Do the charges −1, −0.95 and 1.2 bind at masses 1, 1 and 4?

In the 3D continuum (ħ = 1), three particles with masses 1, 1 and 4 and charges −1, −0.95 and 1.2 have
H = p₁²/2 + p₂²/2 + p₃²/8 + 0.95/r₁₂ − 1.2/r₁₃ − 1.14/r₂₃.
E is the bottom of the spectrum at zero total momentum, with no exchange symmetry imposed.

Final and intermediate bounds are rounded outwards (lower ones down, upper ones up), with their coefficients rounded in the safe direction and the masses around a fixed centre up. Percentages come from the printed numbers.

1. The threshold. The atom 13 has reduced mass 0.8 and energy −0.576 and the atom 23 has reduced mass 0.8 and energy −0.51984, so binding means E < −0.576. Far away, particle 2 feels −0.19/r, which guarantees some binding but not how much.

2. One exponential. Any state's mean energy bounds E from above. Put r₁₂ = x + y, r₁₃ = x + z, r₂₃ = y + z, with volume r₁₂r₁₃r₂₃ dx dy dz. For the weight exp(−αx − βy − γz), let Π = αβγ. In units of 1/Π³, the overlap (the integral of 1) is 2(α + β + γ)(αβ + αγ + βγ) − 4Π, and the integral of 1/r₁₂ is 2α²β² + (α + β + γ)Π. By parts, ψ = e^(−F) has ⟨p²⟩ = ⟨∇²F⟩/2. Between two exponentials with exponents a, b and a′, b′ at a particle, its p² gives (a + b)(a′ + b′) − (ab′ + a′b)(1 − cos θ), with θ the angle there, and the integral of 1 − cos θ₁ is 4α²(β + γ). Take ψ = exp(r₁₂/2 − 3r₁₃ − 5r₂₃/2).
ψ² has (α, β, γ) = (5, 4, 11), Π = 220 and overlap 2·20·119 − 4·220 = 3880. 1/r₁₂ gives 2·20² + 4400 = 5200, 1/r₁₃ gives 2·55² + 4400 = 10450 and 1/r₂₃ gives 2·44² + 4400 = 8272.
Then p₁² gives −(1/2)·5200 + 3·10450 = 28750, p₂² gives −(1/2)·5200 + (5/2)·8272 = 18080 and p₃² gives 3·10450 + (5/2)·8272 = 52030. The kinetic energy is (1/2)·28750 + (1/2)·18080 + (1/8)·52030 = 119675/4 and the net attraction is −0.95·5200 + 1.2·10450 + 1.14·8272 = 17030.08.
Multiplying the exponents by λ gives ⟨H⟩ ≤ 7.71102λ² − 4.38919λ. At λ ≈ 0.2846, E ≤ −4.38919²/(4·7.71102) ≤ −0.62459. That is 8.4% below −0.576.

3. Two exponentials. Take ψ = φ + 2χ/3, with φ = exp(r₁₂ − 4r₁₃ − 6r₂₃) and χ = exp(−6r₁₃ − 2r₂₃).
φ² has (α, β, γ) = (6, 10, 20), Π = 1200 and overlap 2·36·380 − 4·1200 = 22560. 1/r₁₂ gives 2·60² + 43200 = 50400, 1/r₁₃ gives 2·120² + 43200 = 72000 and 1/r₂₃ gives 2·200² + 43200 = 123200.
Then p₁² gives −50400 + 4·72000 = 237600, p₂² gives −50400 + 6·123200 = 688800 and p₃² gives 4·72000 + 6·123200 = 1027200. The kinetic energy is (1/2)·237600 + (1/2)·688800 + (1/8)·1027200 = 591600 and the net attraction is −0.95·50400 + 1.2·72000 + 1.14·123200 = 178968.
φχ has (α, β, γ) = (9, 7, 18), Π = 1134 and overlap 2·34·351 − 4·1134 = 19332. 1/r₁₂ gives 2·63² + 38556 = 46494, 1/r₁₃ gives 2·162² + 38556 = 91044 and 1/r₂₃ gives 2·126² + 38556 = 70308. The three 1 − cos θ give 8100, 5292 and 20736.
Then p₁² gives 18·19332 + 6·8100 = 396576, p₂² gives 10·19332 + 2·5292 = 203904 and p₃² gives 80·19332 − 44·20736 = 634176. The kinetic energy is (1/2)·396576 + (1/2)·203904 + (1/8)·634176 = 379512 and the net attraction is −0.95·46494 + 1.2·91044 + 1.14·70308 = 145234.62.
χ² has (α, β, γ) = (12, 4, 16), Π = 768 and overlap 2·32·304 − 4·768 = 16384. 1/r₁₂ gives 2·48² + 24576 = 29184, 1/r₁₃ gives 2·192² + 24576 = 98304 and 1/r₂₃ gives 2·64² + 24576 = 32768.
Then p₁² gives 6·98304 = 589824, p₂² gives 2·32768 = 65536 and p₃² gives 6·98304 + 2·32768 = 655360. The kinetic energy is (1/2)·589824 + (1/2)·65536 + (1/8)·655360 = 409600 and the net attraction is −0.95·29184 + 1.2·98304 + 1.14·32768 = 127595.52.
Relative to φ², the other two have the weights (4/3)·(200/189)³ ≈ 1.5799499 and (4/9)·(25/16)³ ≈ 1.6954210. The sums are about 80881.37 for the norm, 1885654 for the kinetic energy and 624759.5 for the attraction.
Multiplying the exponents by λ gives ⟨H⟩ ≤ 23.3139λ² − 7.72439λ. At λ ≈ 0.1657, E ≤ −7.72439²/(4·23.3139) ≤ −0.63981.

4. Bazley's lower bound. Since p₃² = (p₁ + p₂)² = 0.15p₁² − 3p₂²/17 + (20/17)(0.85p₁ + p₂)², the kinetic energy is at least that of masses 0.964 and 1.05 around a fixed centre. Without 0.95/r₁₂ the ground state is exp(−1.1568r₁₃ − 1.197r₂₃), at −0.69408 − 0.68229 = −1.37637, and the next level is 0.5117175 higher. The bare ground state has ⟨r₁₂⟩ = 3/2.3136 + 3/2.394 − (3·1.1568² + 7·1.1568·1.197 + 3·1.197²)/(2·2.3538³) ≤ 1.860, so by Cauchy–Schwarz 0.95/r₁₂ is at least 0.95/1.860 times its projector. That lifts this one state and leaves the next level where it is.
E ≥ −1.37637 + min(0.95/1.860, 0.5117175) ≥ −0.86562.

Result: −0.86562 ≤ E ≤ −0.63981. The system is bound by at least 0.63981 − 0.576 = 0.06381, or about 11.1% of the atom's binding energy. A large basis gives −0.64601 (uncertified), so the proof finds about 91% of the binding.
Step 3's state has ⟨1/r₁₂⟩ ≤ 0.356, ⟨1/r₁₃⟩ ≈ 0.784 and ⟨1/r₂₃⟩ ≈ 0.594. So it stays below −0.576 while the coefficient of 1/r₁₂ is under 0.95 + 0.06381/0.356 ≥ 1.12.

Second case. Three particles with masses 1, 1 and 4 and charges −1, −1.1 and 1.2 have
H = p₁²/2 + p₂²/2 + p₃²/8 + 1.1/r₁₂ − 1.2/r₁₃ − 1.32/r₂₃.

1. The threshold. The atom 13 has reduced mass 0.8 and energy −0.576 and the atom 23 has reduced mass 0.8 and energy −0.69696, so binding means E < −0.69696. Far away, particle 1 feels −1/(10r), which guarantees some binding but not how much.

2. One exponential. Take ψ = exp(r₁₂/2 − 2r₁₃ − 4r₂₃).
ψ² has (α, β, γ) = (3, 7, 12), Π = 252 and overlap 2·22·141 − 4·252 = 5196. 1/r₁₂ gives 2·21² + 5544 = 6426, 1/r₁₃ gives 2·36² + 5544 = 8136 and 1/r₂₃ gives 2·84² + 5544 = 19656.
Then p₁² gives −(1/2)·6426 + 2·8136 = 13059, p₂² gives −(1/2)·6426 + 4·19656 = 75411 and p₃² gives 2·8136 + 4·19656 = 94896. The kinetic energy is (1/2)·13059 + (1/2)·75411 + (1/8)·94896 = 56097 and the net attraction is −1.1·6426 + 1.2·8136 + 1.32·19656 = 28640.52.
Multiplying the exponents by λ gives ⟨H⟩ ≤ 10.797λ² − 5.5120λ. At λ ≈ 0.2553, E ≤ −5.5120²/(4·10.797) ≤ −0.7034. That is 0.92% below −0.69696.

3. Two exponentials. Take ψ = φ + 0.8χ, with φ = exp(r₁₂ − 4r₁₃ − 3r₂₃) and χ = exp(−r₁₃ − 4r₂₃).
φ² has (α, β, γ) = (6, 4, 14), Π = 336 and overlap 2·24·164 − 4·336 = 6528. 1/r₁₂ gives 2·24² + 8064 = 9216, 1/r₁₃ gives 2·84² + 8064 = 22176 and 1/r₂₃ gives 2·56² + 8064 = 14336.
Then p₁² gives −9216 + 4·22176 = 79488, p₂² gives −9216 + 3·14336 = 33792 and p₃² gives 4·22176 + 3·14336 = 131712. The kinetic energy is (1/2)·79488 + (1/2)·33792 + (1/8)·131712 = 73104 and the net attraction is −1.1·9216 + 1.2·22176 + 1.32·14336 = 35397.12.
φχ has (α, β, γ) = (4, 6, 12), Π = 288 and overlap 2·22·144 − 4·288 = 5184. 1/r₁₂ gives 2·24² + 6336 = 7488, 1/r₁₃ gives 2·48² + 6336 = 10944 and 1/r₂₃ gives 2·72² + 6336 = 16704. The three 1 − cos θ give 1152, 2304 and 5760.
Then p₁² gives 3·5184 + 1152 = 16704, p₂² gives 8·5184 + 4·2304 = 50688 and p₃² gives 35·5184 − 19·5760 = 72000. The kinetic energy is (1/2)·16704 + (1/2)·50688 + (1/8)·72000 = 42696 and the net attraction is −1.1·7488 + 1.2·10944 + 1.32·16704 = 26945.28.
χ² has (α, β, γ) = (2, 8, 10), Π = 160 and overlap 2·20·116 − 4·160 = 4000. 1/r₁₂ gives 2·16² + 3200 = 3712, 1/r₁₃ gives 2·20² + 3200 = 4000 and 1/r₂₃ gives 2·80² + 3200 = 16000.
Then p₁² gives 4000, p₂² gives 4·16000 = 64000 and p₃² gives 4000 + 4·16000 = 68000. The kinetic energy is (1/2)·4000 + (1/2)·64000 + (1/8)·68000 = 42500 and the net attraction is −1.1·3712 + 1.2·4000 + 1.32·16000 = 21836.8.
Relative to φ², the other two have the weights 1.6·(7/6)³ = 343/135 and 0.64·(21/10)³ = 5.92704. The sums are about 43407.4 for the norm, 433483 for the kinetic energy and 233286 for the attraction.
Multiplying the exponents by λ gives ⟨H⟩ ≤ 9.9864λ² − 5.3743λ. At λ ≈ 0.2691, E ≤ −5.3743²/(4·9.9864) ≤ −0.7230.

4. Bazley's lower bound. Since p₃² = (p₁ + p₂)² = −0.44p₁² + 11p₂²/36 + (25/36)(1.44p₁ + p₂)², the kinetic energy is at least that of masses 1.13 and 0.930 around a fixed centre. Without 1.1/r₁₂ the ground state is exp(−1.356r₁₃ − 1.2276r₂₃), at −0.8136 − 0.810216 = −1.623816, and the next level is 0.607662 higher. The bare ground state has ⟨r₁₂⟩ = 3/2.712 + 3/2.4552 − (3·1.356² + 7·1.356·1.2276 + 3·1.2276²)/(2·2.5836³) ≤ 1.700, so by Cauchy–Schwarz 1.1/r₁₂ is at least 1.1/1.700 times its projector.
E ≥ −1.623816 + min(1.1/1.700, 0.607662) ≥ −1.0162.

Result: −1.0162 ≤ E ≤ −0.7230. The system is bound by at least 0.7230 − 0.69696 ≥ 0.0260, or about 3.7% of the atom's binding energy. A large basis gives −0.7296 (uncertified), so the proof finds about 80% of the binding.
Step 3's state has ⟨1/r₁₂⟩ ≤ 0.312, ⟨1/r₁₃⟩ ≈ 0.457 and ⟨1/r₂₃⟩ ≈ 0.940. So it stays below −0.69696 while the coefficient of 1/r₁₂ is under 1.1 + 0.0260/0.312 ≥ 1.183.